A moment hierarchy for spins 1/2 on a 21-site fragment of the triangular lattice

All 21 sites have spin s = 1/2. H = Σ J Sᵢ·Sⱼ over 42 bonds:
J = 1 on the path 3–4–…–7, the path 8–9–…–13, 1–3, 1–4, 2–6, 2–7, 3–8, 3–9, 4–9, 4–10, 5–10, 5–11, 6–11, 6–12, 7–12, 7–13, 9–14, 10–14, 10–15, 11–15, 11–16, 12–16, 14–15, 14–17, 15–16, 15–17, 15–18, 16–18, 17–18, 17–19, 17–20, 18–20, 18–21, 19–20, 20–21
It has 2,097,152 states and 6 site symmetries. Enclose its ground-state energy E₀.

Bounds are rounded outwards (lower ones down, upper ones up). Gaps and percentages come from the printed bounds.

Luttinger–Tisza. As a matrix, J + diag(μ) ⪰ 0 for μ = 1.24 on {1,2,8,13,19,21}, 1.72 on {3,7,20}, 2.71 on {4,6,9,12,17,18}, 2.45 on {5,14,16} and 2.48 on {10,11,15}. Then H + ½Σ μSᵢ² is a sum of squares, and E₀ ≥ −½Σ μ s(s+1) = −½(6×1.24×0.75 + 3×1.72×0.75 + 6×2.71×0.75 + 3×2.45×0.75 + 3×2.48×0.75) ≥ −16.3688. With s² instead, unentangled states have ⟨H⟩ ≥ −5.4563.

Or split H into solvable pieces and their symmetry images, and add up the minima. S(A) sums the spins on the sites A:
  (1/2) S(1,3,4)² ≥ (1/2)×(1/2)×(3/2) = 3/8; likewise S(2,6,7)², S(3,8,9)², S(7,12,13)², S(17,19,20)² and S(18,20,21)²
  (1/3) S₄·S(5,9) ≥ −(1/3)×(1/2)×(1 + 1) = −1/3; likewise S₆·S(5,12), S₉·S(4,14), S₁₂·S(6,16), S₁₇·S(14,18) and S₁₈·S(16,17)
  (1/3) S(4,5,10)² ≥ (1/3)×(1/2)×(3/2) = 1/4; likewise S(5,6,11)², S(9,10,14)², S(11,12,16)², S(14,15,17)² and S(15,16,18)²
  (1/6) S(4,9,10)² ≥ (1/6)×(1/2)×(3/2) = 1/8; likewise S(6,11,12)² and S(15,17,18)²
  (1/6) S(5,10,11)² ≥ (1/6)×(1/2)×(3/2) = 1/8; likewise S(10,14,15)² and S(11,15,16)²
  (1/3) S(10,11,15)² ≥ (1/3)×(1/2)×(3/2) = 1/4
Pairs in several pieces get their full J: 2/3 + 1/3 = 1 on 4–5, 4–10, 5–10, 10–11; 3×1/3 = 1 on 4–9 (and pairs equivalent by symmetry). Subtract the squares' s(s+1) terms, 19×(3/4) = 57/4. So E₀ ≥ 6×3/8 − 6×1/3 + 6×1/4 + 3×1/8 + 3×1/8 + 1/4 − 57/4 = −23/2. Luttinger–Tisza's optimum would make 0.5 S(1,3,4)² ≈ 0.02, below its minimum.

Singlets on 1–3, 4–5, 6–12, 7–13, 8–9, 10–15, 11–16, 14–17, 18–21, 19–20 give E₀ ≤ −10×0.75 = −7.5.

Matrix-product states of spin 1/2 keeping 10, 30, 100 and 300 multiplets (5 s) certify E₀ ≤ −9.2686, −9.4400, −9.4561 and −9.4561. From below, minimize ⟨H⟩ over moments that obey ⟨O†O⟩ ≥ 0 for O in a growing span of operators, and two commutator conditions that any ground state meets. Quadratics are Sᵢ·Sⱼ, Sᵢ×Sⱼ and the symmetric traceless tensors SᵢᵃSⱼᵇ. Gaps are relative to the best trial energy, −9.4561:
  the identity and the 21 spins, which is Luttinger–Tisza with the best μ (41 moments, <0.1 s): E₀ ≥ −16.3171, gap 73%
  + quadratics on the 42 bonds (408 moments, 0.2 s): E₀ ≥ −10.3708, gap 9.7%
  + quadratics on 99 pairs within distance 2 (1592 moments, 2 s): E₀ ≥ −10.0273, gap 6.0%
  + ⟨[H, Sᵢ·Sⱼ×Sₖ]⟩ = 0 on connected sites (1592 moments, 3 s): E₀ ≥ −10.0066, gap 5.8%
  + ⟨[O†, [H, O]]⟩ ≥ 0 on bonds (1592 moments, 4 s): E₀ ≥ −9.9264, gap 5.0%
So −0.47269 ≤ E₀/21 ≤ −0.45029. Entanglement gains at least −5.4563 + 9.4561 = 3.9998, and the enclosure's width, 0.4703, is 12% of that.

The quadratics gain 6.2898 in reaching −10.0273. That bound falls to −10.1130 (1% of the gain lost) without Sᵢ·Sⱼ, falls to −10.2200 (3% of the gain lost) without Sᵢ×Sⱼ and falls to −10.0479 (under 1% of the gain lost) without the tensors.

Uncertified mean ⟨Sᵢ·Sⱼ⟩ in the last relaxation (trial state in brackets), for 54 of the 210 pairs:
  distance 1: −0.404 (−0.435) on 6 pairs like 1–3, −0.267 (−0.190) on 6 pairs like 1–4, −0.043 (−0.043) on 6 pairs like 3–4, −0.331 (−0.306) on 6 pairs like 4–5, −0.357 (−0.400) on 3 pairs like 4–9, −0.110 (−0.086) on 6 pairs like 4–10, −0.208 (−0.206) on 6 pairs like 5–10
  distance 2: 0.067 (0.043) on 6 pairs like 1–5
  distance 3: −0.009 (−0.008) on 6 pairs like 1–6
  distance 4: −0.119 (−0.080) on 3 pairs like 1–2
The pieces' gap of 22% arises as the trial state's unrounded correlations give 0.5 S(1,3,4)² ≈ 0.46 against 0.375, (1/3) S₄·S(5,9) ≈ −0.24 against −1/3, (1/3) S(4,5,10)² ≈ 0.35 against 0.25, (1/6) S(4,9,10)² ≈ 0.18 against 0.125, (1/6) S(5,10,11)² ≈ 0.16 against 0.125 and (1/3) S(10,11,15)² ≈ 0.31 against 0.25.

With ⟨H⟩ at most the trial energy, quadratics and commutators certify that in any ground state ⟨Sᵢ·Sⱼ⟩, averaged over the 6 pairs like 3–4, is in [−0.245, 0.123], which leaves its sign open. Likewise S(S+1) ≤ 11.6, so the total spin is at most 5/2.